The dipole moment μ_z of TlCl from energy bounds alone

TlCl has a bond of 2.53 Å, with z pointing from Tl to Cl. Ĥ is the Coulomb Hamiltonian of 10 electrons (28 more are frozen) in 8 orbitals: 7σ² 8σ² 4π⁴ 9σ² of Hartree–Fock (RHF) in def2-TZVP (whose core potential replaces a further 60 electrons, not counted in the labels), and the span of their 3 most occupied MP2 natural virtuals. Its rounded integrals define a finite-basis problem, not the continuum one. Energies are in mEh, with totals counted from E(RHF) = −631.108 Eh. The Fock levels are 7σ −863, 8σ −513, 4π −402, 9σ −359, 10σ 380 and 5π 428. Percentages are uncertified weights of vectors in excitations i → a of the RHF determinant (only the largest are listed).

ψ is the lowest of 328 ¹A₁ states (in C₂v), and A is the dipole moment μ_z, Σqz over all charges q, about the centre of nuclear charge (in D). Operators are projected on these states. Enclose ⟨A⟩ in ψ from the concavity of the lowest energy of Ĥ + λA, using a sharp floor under the second level and these trial states, found anew at each λ in fixed orbitals: Ritz vectors in the Hartree–Fock determinant's Krylov spaces. Bounds are rounded outwards. Widths are taken from the printed bounds; other table entries, intermediate steps and diagnostics use unrounded values.

As exceptions, the worked example's bounds on ⟨A⟩, its δ, each λ* and ratios quoted in the text come from the printed numbers. The Ritz bound U is rounded up, and Temple's L down.

Shell by shell, RHF gives 41.636 (frozen electrons) + 2×1.261 (7σ) − 2×2.783 (8σ) − 4×9.644 (4π) − 2×2.517 (9σ) ≈ −5.02. A's spectrum lies between A₋ = −44.3 and A₊ = 27.7. With ψ as a trial state, the lowest ¹A₁ level of Ĥ + λ(A + 5) obeys E₀(λ) ≤ E₀(0) + λ(⟨A⟩ + 5). So ⟨A⟩ is enclosed by a Ritz bound U ≥ E₀(0) and Temple's L = E − σ²/(β − E) ≤ E₀(±λ), where E and σ are a trial state's mean energy and spread. β is the second level (at λ = 0, 64% 9σ → 10σ) rounded down, and is proved by an untimed Cholesky factorization after lifting the lowest state. λ is in mEh per D.

Krylov 4 (4 functions) has U = −41.934. At λ = 2, L = −41.7317 − 10.818²/(449 + 41.7317) ≈ −41.971, so ⟨A⟩ ≥ −5 + (−41.971 + 41.934)/2 ≈ −5.02. At λ = −2, L = −42.7650 − 11.952²/(442 + 42.7650) ≈ −43.060, so ⟨A⟩ ≤ −5 + (−41.934 + 43.060)/2 ≈ −4.43.
λ | E | σ | β | L | ⟨A⟩
−10 | −52.521 | 25.3 | 418 | −53.884 | ≤ −3.80
−5 | −45.210 | 17.2 | 434 | −45.825 | ≤ −4.22
−2 | −42.765 | 12.0 | 442 | −43.060 | ≤ −4.43
−1 | −42.271 | 10.7 | 444 | −42.509 | ≤ −4.42
−0.5 | −42.083 | 10.3 | 445 | −42.303 | ≤ −4.26
0 | −41.935 | 10.1 | 446 | −42.143 | –
0.5 | −41.825 | 9.99 | 447 | −42.030 | ≥ −5.20
1 | −41.755 | 10.1 | 447 | −41.964 | ≥ −5.03
2 | −41.732 | 10.8 | 449 | −41.971 | ≥ −5.02
5 | −42.615 | 16.4 | 451 | −43.163 | ≥ −5.25
10 | −47.420 | 30.4 | 450 | −49.275 | ≥ −5.74

Summed over excited states, the uncertified curvature −E₀″(0) is χ = 2×2.86²/488 (64% 9σ → 10σ) + 2×4.86²/620 (47% 8σ → 10σ) + 2×4.52²/729 (46% 4π → 5π) + … ≈ 0.169. If the uncertainty δ = U − L(0) = 0.209 and χ stayed constant, ±λ would give a width of 2δ/λ + χλ, which is least, 0.53, at λ* = √(0.418/0.169) ≈ 1.6. Of the actual 0.59, rounding aside, about 58% comes from curvature, 32% from the errors of L and the rest from the error of U.

For each trial space, trying round λ in a range set by λ*, the excitation gap and A's spread, and with the width in units of 0.280, the distance from RHF's −5.018 to the uncertified true −4.738:
trial | dimension | ms each | δ | λ* | best λ tried | lower | upper | width
RHF | 1 | <0.1 | 140 | 41 | ±20 | −16 | 7 | 82
Krylov 2 | 2 | 0.3 | 9.0 | 10 | ±10 | −6.8 | −2.8 | 14
Krylov 4 | 4 | 0.5 | 0.21 | 1.6 | ±2 | −5.02 | −4.43 | 2.1
Krylov 6 | 6 | 0.7 | 0.012 | 0.38 | ±0.5 | −4.81 | −4.67 | 0.50
Krylov 8 | 8 | 0.8 | 0.00069 | 0.090 | ±0.1 | −4.754 | −4.722 | 0.11

From Krylov 4 to Krylov 8, δ shrinks 300-fold and the width 18-fold. The RHF value, −5.0176, is first excluded by Krylov 6, and Krylov 8 proves that correlation in this space raises ⟨A⟩ by 0.263 to 0.296 D. ⟨A⟩ is negative, as Krylov 2 is the first to prove, so that the Cl end is the negative one. Of the uncertified shift, 0.280, changes of occupation (chiefly 8σ −0.013, 4π −0.030, 9σ −0.016, 10σ +0.023 and 5π +0.036) supply 0.036. The other 0.244 is off-diagonal, A_pq times the density matrix, with its largest terms from 8σ–9σ (2×6.37×0.0117 ≈ 0.15), 4π–5π (4×2.42×0.00513 ≈ 0.050) and 9σ–10σ (2×4.75×0.00317 ≈ 0.030).

Varying Tl–Cl, with new orbitals but λ kept near its best value above, Krylov 8 gives:
Tl–Cl | RHF value | β − U | δ | λ | lower | upper
2.20 Å | −2.25 | 483 | 0.0017 | ±0.2 | −2.059 | −2.013
2.53 Å | −5.02 | 488 | 0.00069 | ±0.1 | −4.754 | −4.722
3.00 Å | −8.72 | 427 | 0.011 | ±0.5 | −8.46 | −8.31
3.40 Å | −11.6 | 424 | 0.021 | ±0.5 | −11.33 | −11.15
4.00 Å | −15.63 | 441 | 0.018 | ±0.5 | −15.39 | −15.23

So ⟨A⟩ falls at each step from 2.20 Å to 4.00 Å.